The hyperfine ground state of a colour centre with 13 nuclei

A spin 1, S₁, has H = Σ A S₁·I (model values, MHz) with 6 × ¹³C (I = 1/2, A = 24), 3 × ¹³C (I = 1/2, A = 20), 3 × ¹³C (I = 1/2, A = −3) and 1 × ¹⁴N (I = 1, A = −30). Bound the lowest energy E₀.

Bounds are rounded outwards (lower ones down, upper ones up), term by term in the sums for δ. Errors come from the printed bounds.

E₀ is at least the sum of the minima of H's parts, and for spins a ≤ b a dot product lies between −a(b+1) and ab. Nucleus by nucleus, E₀ ≥ −6×24×(1/2)×(1 + 1) − 3×20×(1/2)×(1 + 1) − 3×3×1×(1/2) − 30×1×1 = −238.5.

Call the groups' total spins S₂ to S₅. A star of bonds has no sign problem, so by Perron–Frobenius the ground state has each at its largest size, K = 6×1/2 = 3 for S₂, 3×1/2 = 3/2 for S₃, 3×1/2 = 3/2 for S₄ and 1 for S₅. Lieb–Mattis gives its total spin, S = |3 + 3/2 − 3/2 − 1 − 1| = 1. The collinear state gives E₀ ≤ −1×(24×3 + 20×3/2 + 3×3/2 + 30×1) = −136.5, and group by group E₀ ≥ −24×1×(3 + 1) − 20×1×(3/2 + 1) − 3×1×(3/2) − 30×1×1 = −180.5.

Slice the couplings into nested layers, each with one coupling to a sum of spins S(…):
  4 S₁·S₂ ≥ −4×1×(3 + 1) = −16
  20 S₁·S(2,3) ≥ −20×1×(9/2 + 1) = −110
  −3 S₁·S₄ ≥ −3×1×(3/2) = −4.5
  −30 S₁·S₅ ≥ −30×1×1 = −30
So E₀ ≥ −160.5.

The negative couplings give at least −34.5, and the positive ones can be treated better. Split S₁ into 2 spins 1/2, and minimize each alone. For spin 1/2 and A > 0 the ground state has every group up and the central spin down, mixed with single flip-flops. Its energy is −ΣAK/2 − δ, where the secular equation reads δ = Σ A²K/(2ΣAK + 2δ − A). Here 2ΣAK = 204 and A²K = 24²×3 = 1728, 20²×3/2 = 600. The right side falls with δ, so upper and lower bounds alternate, starting from half the largest A:
  δ ≤ 12 gives δ ≥ 1728/204 + 600/208 ≥ 8.47 + 2.88 = 11.35
  δ ≥ 11.35 gives δ ≤ 1728/202.7 + 600/206.7 ≤ 8.53 + 2.91 = 11.44
So E₀ ≥ −34.5 − 2×(204/4 + 11.44) = −159.38.

From above, couple spins of sizes a and b to c (a ⊗ b → c), step by step. In a coupled state Sᵢ acts as gᵢS(X) (projection theorem), with g = 1 at first. Joining X to Y adds the energy G times the product S(X)·S(Y), where G = Σ A gᵢgⱼ over the bonds between them:
  Align S(1,4,5) to 7/2: g = 2/7 for spin 1 and 3/7 for spin 3/2, inner bonds −3×1.5 − 30×1 = −34.5.
  Align S(2,3) to 9/2: g = 1/3 for spin 3/2 and 2/3 for spin 3.
  S(1,4,5) with S(2,3), 7/2 ⊗ 9/2 → 1: product (2 − 15.75 − 24.75)/2 = −19.25, G = 24×(2/7)×(2/3) + 20×(2/7)×(1/3) = 136/21, energy −374/3.
So E₀ ≤ −34.5 − 374/3 = −955/6, with S = 1.

Diagonalizing 128 states certifies −159.288 ≤ E₀ ≤ −159.287 MHz. Measured from the upper end, and relative to the 22.787 that it gains below the collinear state, the errors are 348% for nuclei, 93% for groups, 5.3% for layers, 0.41% for δ and 0.53% for the coupled state. At total Sᶻ = 1, ⟨Sᶻ⟩ ≈ −0.499 for S₁, 1.813 for S₂, 0.936 for S₃, −0.750 for S₄ and −0.500 for S₅.